Cutting planes from counting electrons and coupling spins: 7 electrons in 7 orbitals of CH₂=CH···H···CH₂CH₃ with H1 2.37 Å from C2 and 1.09 Å from C7

The reacting complex CH₂=CH···H···CH₂CH₃, with H1 2.37 Å from C2 and 1.09 Å from C7, in a straight line. Bond lengths in Å: C2–C3 1.32. We keep 7 electrons in 7 localized ROHF/6-31G* orbitals of the doublet, and freeze the other 26. Filled in the mean field: 1 = σ(C2–C3), 2 = σ(H1–C7), 3 = π(C2–C3). Half filled: 4 = sp(C2). Empty: 5 = π*(C2–C3), 6 = σ*(H1–C7), 7 = σ*(C2–C3).

H = Σ h_pq E_pq + ½ Σ (pq|rs)(E_pq E_rs − δ_qr E_ps), where E_pq = a_p†a_q + b_p†b_q, and a and b annihilate up and down electrons. Our bounds are for this finite model, defined by these rounded integrals, with h_pq = h_qp, (pq|rs) = (qp|rs) = (rs|pq) and all others zero. Repulsion integrals under 5 were replaced by their mean field. All energies are in millihartree.
h11 = −3449, h22 = −2243, h33 = −2542, h44 = −2589, h55 = −2312, h66 = −1375, h77 = −2076, h12 = −8, h14 = 5, h16 = 7, h17 = −118, h24 = −62, h26 = −147, h27 = −5, h35 = −151, h46 = 93, h47 = −49, h67 = 26
(11|11) = 767, (11|22) = 175, (11|33) = 524, (11|44) = 473, (11|55) = 520, (11|66) = 184, (11|77) = 681, (22|22) = 688, (22|33) = 168, (22|44) = 233, (22|55) = 171, (22|66) = 636, (22|77) = 173, (33|33) = 458, (33|44) = 398, (33|55) = 467, (33|66) = 174, (33|77) = 501, (44|44) = 592, (44|55) = 431, (44|66) = 246, (44|77) = 471, (55|55) = 502, (55|66) = 179, (55|77) = 524, (66|66) = 638, (66|77) = 182, (77|77) = 662
(13|13) = 71, (14|14) = 39, (15|15) = 26, (17|17) = 137, (24|24) = 8, (26|26) = 156, (34|34) = 18, (35|35) = 136, (37|37) = 28, (45|45) = 27, (46|46) = 12, (47|47) = 32, (57|57) = 41
(11|14) = −38, (11|17) = 10, (11|24) = 20, (11|26) = 24, (11|35) = 6, (11|46) = −42, (11|47) = 30, (22|14) = 16, (22|17) = 14, (22|24) = −39, (22|26) = 12, (22|27) = 5, (22|35) = 23, (22|46) = 31, (22|47) = −5, (33|14) = −15, (33|24) = 16, (33|26) = 22, (33|46) = −31, (33|47) = 15, (44|14) = 38, (44|16) = −7, (44|17) = 87, (44|24) = 28, (44|26) = 40, (44|35) = 106, (44|46) = −48, (44|47) = −11, (55|14) = −11, (55|17) = 5, (55|24) = 18, (55|26) = 23, (55|46) = −36, (55|47) = 11, (66|14) = 17, (66|17) = 17, (66|24) = −31, (66|26) = 19, (66|35) = 27, (66|46) = 30, (66|47) = −5, (77|14) = −33, (77|24) = 20, (77|26) = 24, (77|46) = −42, (77|47) = 18
(13|15) = 5, (13|34) = 6, (13|45) = 20, (13|57) = 48, (14|16) = −5, (14|17) = 24, (14|35) = 24, (14|47) = 13, (15|34) = 10, (15|37) = 26, (15|45) = 8, (17|35) = 103, (17|46) = −13, (17|47) = −25, (24|26) = 14, (24|35) = 6, (24|46) = −6, (26|35) = 6, (26|46) = −12, (34|37) = 7, (34|45) = 19, (35|46) = −13, (35|47) = −25, (45|57) = 12, (47|67) = −5

How far can a lower bound on the energy E of the lowest doublet be raised by linear inequalities that can be derived by hand, with no new matrix conditions? The variational 2-RDM (two-electron reduced density matrix) lower bound, or bootstrap, is a semidefinite program. Its unknowns are the one- and two-body moments (expectation values), and it minimizes ⟨H⟩ under conditions that the true state meets. The moments that it finds, the minimizer, need not be those of any state. They can be taken real, and averaged over spin rotations and the changes of orbitals' signs that leave H unchanged. For an open shell, averaging over rotations makes the program smaller but the bound weaker. We start with the sum rules ⟨N⟩ = 7, ⟨E_pq N⟩ = 7⟨E_pq⟩ and ⟨S²⟩ = ¾, and with ⟨O†O⟩ ≥ 0 for every O that removes two electrons (the P condition), adds two (Q) or moves one (G). At each step we try several further conditions, and keep the cheapest that gains at least half as much as the best.

For orbital 1, say, n1 = E11, m1 = 2 − n1, q1 = n1 − 1, S1 is its spin, and z1, s1 and d1 project on zero, single and double occupation. A configuration lists the number of electrons in each orbital. The upper bound comes from a trial state, here the lowest doublet eigenvector, at −11742.784. Its main configurations, with their weights rounded down, are 2221000 93.6%, 2201200 3.2%, 2211100 1.1%, 2021020 0.72%, 1211101 0.70%, 0221002 0.22%. Numbers are computed in floating point unless they are called proved. Proved bounds are rounded outwards. Unproved energies and gains can be off by 1 in their last digit, as we round them so that they add up. Working uses the printed numbers, an expectation value given without working uses the unrounded moments, and a 0 may be a small number rounded.

Step 1. P, Q and G give −11750.146, which leaves a gap of 7.362. We show a few of the moments, rounded, in units of 10⁻⁴. We mostly pick ones that differ a lot from the trial state's, or that a test below depends on.
moment | meaning | trial state | minimizer
d7 | σ*(C2–C3) doubly occupied | 28 | 43
m3 | holes in π(C2–C3) | 861 | 1024
m1n7 | holes in σ(C2–C3) times electrons in σ*(C2–C3) | 180 | 240
S3·S4 | spin correlation of π(C2–C3) and sp(C2) | −66 | −16
S3·S7 | spin correlation of π(C2–C3) and σ*(C2–C3) | 18 | 25
S5·S7 | spin correlation of π*(C2–C3) and σ*(C2–C3) | −35 | −68
E53² | a pair from π(C2–C3) to π*(C2–C3) | −3519 | −3748
Against the trial state, the minimizer changes the terms of H that move no electrons by +8.04. Among the others, it saves most on moving a pair from π(C2–C3) to π*(C2–C3) (−3.11), then two electrons from σ(C2–C3) and π(C2–C3) to π*(C2–C3) and σ*(C2–C3) (−2.85), then an electron from π(C2–C3) to π*(C2–C3) (−2.68).

To find the numbered tests, we scan thousands of simple inequalities at the minimizer, and pick a few that it breaks, favouring short ones with a large estimated gain.

(1) The spin of π(C2–C3) can couple to σ*(C2–C3) only while that holds one electron, and S3·S7 is −¾ in a singlet and ¼ in a triplet. So S3·S7 ≤ ¼ s7.
⟨¼ s7 − S3·S7⟩ = ¼(71) − 25 = −7.25, which is impossible. The trial state gives 2.2. Mixing in 7.25/9.45 ≈ 77% of the trial state would repair it, so alone it can close at most that much of the gap.

(2) An odd number of electrons in σ(C2–C3), π(C2–C3) and σ*(C2–C3) leaves a net spin. With Y = m1 + m3 − n7 − 1 and T = S1 + S3 + S7, Y + 2Tz is odd, so its square is at least 1, and averaging over rotations gives 3Y² + 4T² ≥ 3.
⟨Y²⟩ = ⟨1 − m1 − m3 + 3 n7 + 2 z1 + 2 z3 + 2 d7 + 2 m1m3 − 2 m1n7 − 2 m3n7⟩ = 10000 − 165 − 1024 + 3(156) + 2(46) + 2(425) + 2(43) + 2(124) − 2(240) − 2(141) = 9793
⟨T²⟩ = ⟨¾ s1 + ¾ s3 + ¾ s7 + 2 S1·S3 + 2 S1·S7 + 2 S3·S7⟩ = ¾(74) + ¾(173) + ¾(71) + 2(−68) + 2(−38) + 2(25) = 76.5
⟨3Y² + 4T² − 3⟩ = 3(9793) + 4(76.5) − 30000 = −315, which is impossible. The trial state gives 85. So alone it can close at most 315/400 ≈ 79% of the gap.

(3) The spin of σ*(C2–C3) can't pair fully with σ(C2–C3) and π*(C2–C3) at once. They have spin j ≤ 1, and its product with a spin ½ is at least −(j + 1)/2. So S7·(S1 + S5) ≥ −s7.
⟨s7 + S1·S7 + S5·S7⟩ = 71 + (−38) + (−68) = −35, which is impossible. The trial state gives 10.8. So alone it can close at most 35/45.8 ≈ 76% of the gap.

A condition's cost is its number of Lagrange multipliers: one for an equation or inequality, and r(r + 1)/2 for each spin block with r rows, which makes 3724 for P, Q and G. Its gain is the rise in the bound when we add it and solve again.
condition | cost | gain
(1) alone | 1 | 0.078
(2) alone | 1 | 0.187
(3) alone | 1 | 0.360
(2) for every choice of orbitals | 35 | 0.423
(1) for every choice of orbitals | 42 | 0.153
(3) for every choice of orbitals | 105 | 0.711
We keep (3) alone, and the gap falls to 7.002.

Step 2. The unit is now 10⁻⁵.
moment | meaning | trial state | minimizer
q4 | excess electrons in sp(C2) | 42 | 729
z1 | σ(C2–C3) empty | 276 | 480
S1·S3 | spin correlation of σ(C2–C3) and π(C2–C3) | −390 | −649
S3·S4 | spin correlation of π(C2–C3) and sp(C2) | −655 | 17
E53² | a pair from π(C2–C3) to π*(C2–C3) | −35189 | −37692

(4) An odd number of electrons in π(C2–C3) leaves a net spin. With Y = m3 − 1 and T = 2 S1 + S3, Y + 2Tz is odd, so 3Y² + 4T² ≥ 3.
⟨Y²⟩ = ⟨1 − m3 + 2 z3⟩ = 100000 − 10133 + 2(4050) = 97967
⟨T²⟩ = ⟨3 s1 + ¾ s3 + 4 S1·S3⟩ = 3(646) + ¾(2032) + 4(−649) = 866
⟨3Y² + 4T² − 3⟩ = 3(97967) + 4(866) − 300000 = −2635, which is impossible. The trial state gives 3989. So alone it can close at most 2635/6624 ≈ 40% of the gap.

(5) X = q4 + n6 − m2, the electrons in σ(H1–C7), sp(C2) and σ*(H1–C7) less 3, takes integer values, so X² ≥ X.
⟨X⟩ = ⟨q4 + n6 − m2⟩ = 729 + 1655 − 1681 = 703
⟨X²⟩ = ⟨1 + m2 + n6 + 2 z2 − s4 + 2 d6 − 2 m2q4 − 2 m2n6 + 2 q4n6⟩ = 100000 + 1681 + 1655 + 2(834) − 99202 + 2(823) − 2(205) − 2(3287) + 2(2) = 468
⟨½X(X − 1)⟩ = ½(468) − ½(703) = −117.5, which is impossible. The trial state gives 60. So alone it can close at most 117.5/177.5 ≈ 66% of the gap.

(6) W = 3 S1·S7 + 2 S1·S3 vanishes unless σ(C2–C3) has an unpaired electron. If only orbital 7 has one too, W ≥ −9/4, and if only 3 has, W ≥ −3/2. If both have, W is 5/4 in the quartet and −5/4 ± ½√7 in the doublets. So, rounding down, W ≥ −(21/8) s1.
⟨(21/8) s1 + 3 S1·S7 + 2 S1·S3⟩ = (21/8)(646) + 3(−385) + 2(−649) ≈ −757, which is impossible. The trial state gives 380. So alone it can close at most 757/1137 ≈ 67% of the gap.

A triangle inequality says that the probabilities of an occupation pattern on three spin orbitals and of its opposite have a nonnegative sum.
condition | cost | gain
(4) alone | 1 | 0.062
(5) alone | 1 | 0.071
(6) alone | 1 | 0.268
(2) alone | 1 | 0.062
(4), (5) and (6) | 3 | 0.305
(5) for every choice of orbitals | 35 | 0.071
(2) for every choice of orbitals | 35 | 0.202
(4) for every choice of orbitals | 42 | 0.075
(6) for every choice of orbitals | 210 | 0.298
all triangle inequalities | 728 | 0.352
We keep (6) alone, and the gap falls to 6.734.

Step 3. The unit is now 10⁻⁴.
moment | meaning | trial state | minimizer
z1 | σ(C2–C3) empty | 28 | 44
n5n6 | electrons in π*(C2–C3) times electrons in σ*(H1–C7) | 15 | 88
S3·S4 | spin correlation of π(C2–C3) and sp(C2) | −66 | 3
E53² | a pair from π(C2–C3) to π*(C2–C3) | −3519 | −3821
E54² | a pair from sp(C2) to π*(C2–C3) | 1 | −87

(7) An orbital that is empty or doubly occupied acts as a spin ½ (Anderson's pseudospin), which adding a pair flips. W = ¼[(n4 − 1)(n5 − 1) + (E45² + E54²)] is a product of the pseudospins of sp(C2) and π*(C2–C3). It is ¼ or −¾ if neither is singly occupied, and otherwise 0. So W ≥ −¾(1 − s4).
⟨¾(1 − s4) + W⟩ = ⟨¾ − ¼ q4 − ¾ s4 + ¼ q4n5 + ½ E54²⟩ = 7500 − ¼(49) − ¾(9944) + ¼(−40) + ½(−87) = −23.75, which is impossible. The trial state gives 15.1. So alone it can close at most 23.75/38.85 ≈ 61% of the gap.

(8) The spin of σ(C2–C3) can't pair fully with π(C2–C3) and σ*(C2–C3) at once. They have spin j ≤ 1. So S1·(S3 + S7) ≥ −s1.
⟨s1 + S1·S3 + S1·S7⟩ = 77 + (−46) + (−37) = −6, which is impossible. The trial state gives 10.3. So alone it can close at most 6/16.3 ≈ 37% of the gap.

(9) An odd number of electrons in σ(H1–C7), π*(C2–C3) and σ*(H1–C7) leaves a net spin. With Y = m2 + n5 − n6 − 1 and T = S2 + S5 + S6, Y + 2Tz is odd, so 3Y² + 4T² ≥ 3.
⟨Y²⟩ = ⟨1 − m2 − n5 + 3 n6 + 2 z2 + 2 d5 + 2 d6 + 2 m2n5 − 2 m2n6 − 2 n5n6⟩ = 10000 − 167 − 948 + 3(164) + 2(83) + 2(445) + 2(82) + 2(46) − 2(327) − 2(88) = 9859
⟨T²⟩ = ⟨¾ s2 + ¾ s5 + ¾ s6 + 2 S2·S5 + 2 S2·S6 + 2 S5·S6⟩ = ¾(1) + ¾(58) + ¾(1) + 2(1) + 2(0) + 2(−1) = 45
⟨3Y² + 4T² − 3⟩ = 3(9859) + 4(45) − 30000 = −243, which is impossible. The trial state gives 31.

condition | cost | gain
(7) alone | 1 | 0.039
(8) alone | 1 | 0.066
(9) alone | 1 | 0.033
(7), (8) and (9) | 3 | 0.116
(2) for every choice of orbitals | 35 | 0.063
(7) for every choice of orbitals | 42 | 0.039
(8) for every choice of orbitals | 105 | 0.083
(9) for every choice of orbitals | 105 | 0.036
all triangle inequalities | 728 | 0.172
We keep (7), (8) and (9), and the gap falls to 6.618.

Step 4.
moment | meaning | trial state | minimizer
d6 | σ*(H1–C7) doubly occupied | 78 | 82
z3 | π(C2–C3) empty | 330 | 453
S3·S4 | spin correlation of π(C2–C3) and sp(C2) | −66 | −1
S4·S6 | spin correlation of sp(C2) and σ*(H1–C7) | −1 | −25
E53² | a pair from π(C2–C3) to π*(C2–C3) | −3519 | −3826
Against the trial state, the minimizer changes the terms of H that move no electrons by +7.06. Among the others, it saves most on moving a pair from π(C2–C3) to π*(C2–C3) (−4.17), then a pair from σ(C2–C3) to σ*(C2–C3) (−2.68), then an electron from π(C2–C3) to π*(C2–C3) (−2.14).

(10) The spin of sp(C2) can couple to σ*(H1–C7) only while that holds one electron. So S4·S6 ≥ −¾ s6.
⟨¾ s6 + S4·S6⟩ = ¾(1) + (−25) = −24.25, which is impossible. The trial state gives 2.8.

condition | cost | gain
(10) alone | 1 | 0.017
(2) for every choice of orbitals | 35 | 0.036
(10) for every choice of orbitals | 42 | 0.018
all triangle inequalities | 728 | 0.137
We keep all triangle inequalities, and the gap falls to 6.481.

One more scan finds no promising inequality that differs much from the earlier tests, so we stop.

Erdahl's T1 condition is ⟨O†O + OO†⟩ ≥ 0 for any sum O of products of three annihilators. The three-body terms cancel. T2 is like T1, but for products of a creator followed by two annihilators. T2′ extends T2 by letting each of its two squares add its own single annihilators, on any of the same orbitals, to O.
These four additions cost 733, and close 12% of the gap. Leaving out each addition in turn would lose 0.289, 0.000, 0.081 and 0.137. So (6) could now be dropped. For comparison, P, Q and G would leave 1.432 with all of T1 at a cost of 6958, or 0.215 with all of T2′ at a cost of 74781. On top of all of T2′, our inequalities would still gain 0.006, so it doesn't imply them all.

For the member of the multiplet with Sz = S, which S₊ annihilates, instead of the average over rotations, P, Q and G alone would cost 10675 and leave an energy gap of 2.379.

For the conditions that we kept, the Lagrange multipliers write H as a constant plus terms with nonnegative expectation values (a sum-of-squares certificate, too long to print). Rounding them and the trial state, checking in exact arithmetic and rounding the result outwards proves −11749.266 ≤ E ≤ −11742.784.
Evaluating the certificate in the trial state shows where the remaining gap is, rounded so as to add up: 1.158 in P, 1.173 in Q, 3.669 in G, 0.225 in (3), 0.168 in (7), (8) and (9) and 0.088 in all triangle inequalities. The other condition has under 0.001.